A particle in a wavy disc with the harmonics 1 and 3

A hard wall follows (ρ cos t, ρ sin t), with ρ = 1 + 0.3 cos t − 0.15 cos 3t. Bound the lowest eigenvalue λ of the continuum −∇² inside.

Bounds, including those on the sums u and v, are rounded outwards (lower ones down, upper ones up). Percentages come from the printed bounds.

The area is 1.05625π, so Faber–Krahn gives λ ≥ 5.475. In polar coordinates, these two sums solve −∇²ψ = k²ψ exactly, for k = 2.35 and 2.48:

u = J₀(2.35r) + 0.72 J₁(2.35r) cos θ + 0.22 J₂(2.35r) cos 2θ − 1.3 J₃(2.35r) cos 3θ + 1.5 J₄(2.35r) cos 4θ − 2.6 J₅(2.35r) cos 5θ
v = J₀(2.48r) + 0.87 J₁(2.48r) cos θ + 0.22 J₂(2.48r) cos 2θ − 1.1 J₃(2.48r) cos 3θ + 1.2 J₄(2.48r) cos 4θ − 2.2 J₅(2.48r) cos 5θ

Along the part of the wall that symmetry doesn't repeat, with each term rounded to three decimals and left out if that gives zero:

t | r | u on the wall | v on the wall
0° | 1.150 | −0.144 + 0.317 + 0.103 − 0.331 + 0.143 − 0.071 = 0.017 | −0.206 + 0.341 + 0.106 − 0.311 + 0.136 − 0.076 = −0.010
15° | 1.184 | −0.177 + 0.289 + 0.091 − 0.248 + 0.078 − 0.021 = 0.012 | −0.237 + 0.305 + 0.092 − 0.231 + 0.074 − 0.022 = −0.019
30° | 1.260 | −0.246 + 0.221 + 0.053 − 0.095 + 0.092 = 0.025 | −0.299 + 0.220 + 0.053 − 0.089 + 0.097 = −0.018
45° | 1.318 | −0.291 + 0.154 + 0.300 − 0.218 + 0.090 = 0.035 | −0.337 + 0.144 + 0.275 − 0.204 + 0.095 = −0.027
60° | 1.300 | −0.278 + 0.115 − 0.054 + 0.414 − 0.105 − 0.060 = 0.032 | −0.326 + 0.109 − 0.053 + 0.382 − 0.098 − 0.064 = −0.050
75° | 1.184 | −0.177 + 0.077 − 0.091 + 0.248 + 0.078 − 0.078 = 0.057 | −0.237 + 0.082 − 0.092 + 0.231 + 0.074 − 0.083 = −0.025
90° | 1.000 | 0.029 − 0.093 + 0.090 = 0.026 | −0.038 − 0.098 + 0.086 = −0.050
105° | 0.816 | 0.271 − 0.108 − 0.064 − 0.107 + 0.022 + 0.015 = 0.029 | 0.210 − 0.129 − 0.068 − 0.103 + 0.021 + 0.016 = −0.053
120° | 0.700 | 0.430 − 0.207 − 0.029 − 0.101 − 0.012 + 0.004 = 0.085 | 0.377 − 0.252 − 0.032 − 0.099 − 0.012 + 0.004 = −0.014
135° | 0.682 | 0.454 − 0.290 − 0.067 − 0.023 − 0.005 = 0.069 | 0.403 − 0.355 − 0.065 − 0.022 − 0.005 = −0.044
150° | 0.740 | 0.375 − 0.361 + 0.032 − 0.015 − 0.008 = 0.023 | 0.319 − 0.438 + 0.035 − 0.015 − 0.009 = −0.108
165° | 0.816 | 0.271 − 0.404 + 0.064 + 0.107 + 0.022 + 0.004 = 0.064 | 0.210 − 0.483 + 0.068 + 0.103 + 0.021 + 0.004 = −0.077
180° | 0.850 | 0.225 − 0.415 + 0.078 + 0.167 + 0.051 + 0.018 = 0.124 | 0.162 − 0.494 + 0.083 + 0.161 + 0.049 + 0.020 = −0.019

A fine grid with a bound on the second derivative proves u ≥ 0.011 and v ≤ −0.010 on the whole wall. As v(0) = 1, a nodal domain of v lies inside, so λ ≤ 2.48² = 6.1504. If u were negative somewhere inside, that nodal domain would have the level 2.35², and so by Faber–Krahn an area of at least 1.047π. For r ≤ 0.15, |Jₘ(x)| ≤ (x/2)ᵐ/m! gives u ≥ J₀(0.3525) − 0.132 > 0. The remaining area 1.03375π is too small. So u is positive, and by Barta λ ≥ 2.35² = 5.5225. Linear programs for the coefficients, which must leave a margin for the gaps in the grid, give:

highest order | lower | upper | gap/upper | time
0 | 3.3 | 12.7 | 74% | 0.2 s
1 | 4.28 | 7.32 | 42% | 0.3 s
2 | 4.30 | 7.21 | 40% | 0.3 s
4 | 5.44 | 6.30 | 14% | 0.5 s
7 | 5.68 | 6.00 | 5.3% | 0.7 s
11 | 5.78 | 5.91 | 2.2% | 1.1 s
17 | 5.809 | 5.878 | 1.2% | 1.5 s

The best lower bound, 5.809, beats Faber–Krahn by 6.1%.